Bottom of the lowest band, from local energies, in a rectangular lattice with plane group p2mm

A particle in the infinite continuum has H = −∇² + V, where

V = −1.5 C₁ − 0.8 C₂
C₁ = cos x
C₂ = cos 2x cos y

The coordinates are the phases bᵢ·r of the cell's reciprocal basis, so ∇² = ∂x² + 2∂y², with energies in units of ħ²b₁²/2m. Reciprocal vectors G = (h, j) have integer entries, and |G|² = h² + 2j². Bound the least energy E₀, which is measured from V's mean.

Bounds are rounded outwards (lower ones down, upper ones up). Percentages come from the printed numbers.

Term by term, V ≥ v = −(1.5×1 + 0.8×1) = −2.3. To improve on E₀ ≥ −2.3, write H = (∇ + ∇S)†·(∇ + ∇S) + ε, with S real and periodic. Here ε = V + ∇²S − |∇S|² is the local energy of exp(−S). The first term is nonnegative and annihilates exp(−S), so min ε ≤ E₀ ≤ max ε (Barta).

Build S from C₁ and C₂. Each symmetrized wave C below has −∇²C = tC, so its coefficient in ∇Cᵢ·∇Cⱼ is that in CᵢCⱼ times (tᵢ + tⱼ − t)/2.

wave | t | size at most
C₁ | 1 | 1
C₂ | 6 | 1
C₃ = cos x cos y | 3 | 1
C₄ = cos 2x | 4 | 1
C₅ = cos 2y | 8 | 1
C₆ = cos 3x cos y | 11 | 1
C₇ = cos 4x | 16 | 1
C₈ = cos 4x cos 2y | 24 | 1

C₁² = 1/2 + (1/2) C₄, so |∇C₁|² = 1/2 − (1/2) C₄
C₁C₂ = (1/2) C₃ + (1/2) C₆, so ∇C₁·∇C₂ = C₃ − C₆
C₂² = 1/4 + (1/4) C₅ + (1/4) C₇ + (1/4) C₈, so |∇C₂|² = 3/2 + (1/2) C₅ − (1/2) C₇ − (3/2) C₈

For S = s₁C₁ + s₂C₂, ε has mean −0.5 s₁² − 1.5 s₂², and its terms include C₁ times −1.5 − s₁ and C₂ times −0.8 − 6 s₂.

The coefficients −1.5 and −2/15 would make ∇²S cancel V. Tuned for a term-by-term estimate, S = −0.24 C₁ − 0.13 C₂ gives
ε = −0.05415 − 1.26 C₁ − 0.02 C₂ − 0.0624 C₃ + 0.0288 C₄ − 0.00845 C₅ + 0.0624 C₆ + 0.00845 C₇ + 0.02535 C₈.
The waves add up to at most 1.4759 in size, so E₀ ≥ −1.531.

Tuned for the true minimum, S = −0.84 C₁ − 0.078 C₂ gives
ε = −0.361926 − 0.66 C₁ − 0.332 C₂ − 0.13104 C₃ + 0.3528 C₄ − 0.003042 C₅ + 0.13104 C₆ + 0.003042 C₇ + 0.009126 C₈.
At (π/2, π), ε ≈ −1.038, and subdivision proves −1.050 ≤ ε ≤ 1.00 everywhere.

Since min ε is concave in S, it can be maximized numerically, and then proved by subdivision. The listed waves join S in order of their terms' sizes in the last ε above. The shortfall is measured from the upper end of −0.742498 ≤ E₀ ≤ −0.742497, which Ritz's method and a Schur complement give in 485 fully symmetric functions (the ground state is positive, so it has that symmetry).

waves in S | rounded coefficients of C₁, C₂ | E₀ ≥ | relative shortfall | time
C₁ and C₂ | −0.85, −0.078 | −1.049 | 41% | 39 ms
+ C₃, C₄ | −0.93, −0.079 | −0.820 | 10% | 47 ms
+ C₅, C₆, C₇, C₈ | −1.0, −0.09 | −0.774 | 4.2% | 73 ms
+ 8 more from the previous row's ε | −1.1, −0.10 | −0.7458 | 0.44% | 0.3 s
+ 16 more from the previous row's ε | −1.2, −0.10 | −0.74283 | 0.045% | 2.0 s

Add one wave to C₁ and C₂ and optimize again. C₃ with a rounded coefficient of −0.11 gives E₀ ≥ −0.873 (removing 57% of the shortfall), C₄ with 0.091 gives −0.968 (26%), C₅ with −0.012 gives −0.969 (26%), C₆ with 0.026 gives −0.951 (32%), C₇ with 0.0053 gives −0.996 (17%) and C₈ with 0.0034 gives −0.994 (18%).

Second-order perturbation theory gives −1.5²×(1/2)/1 − 0.8²×(1/4)/6 ≈ −1.152, which is provably too low, by about 55% of |E₀|.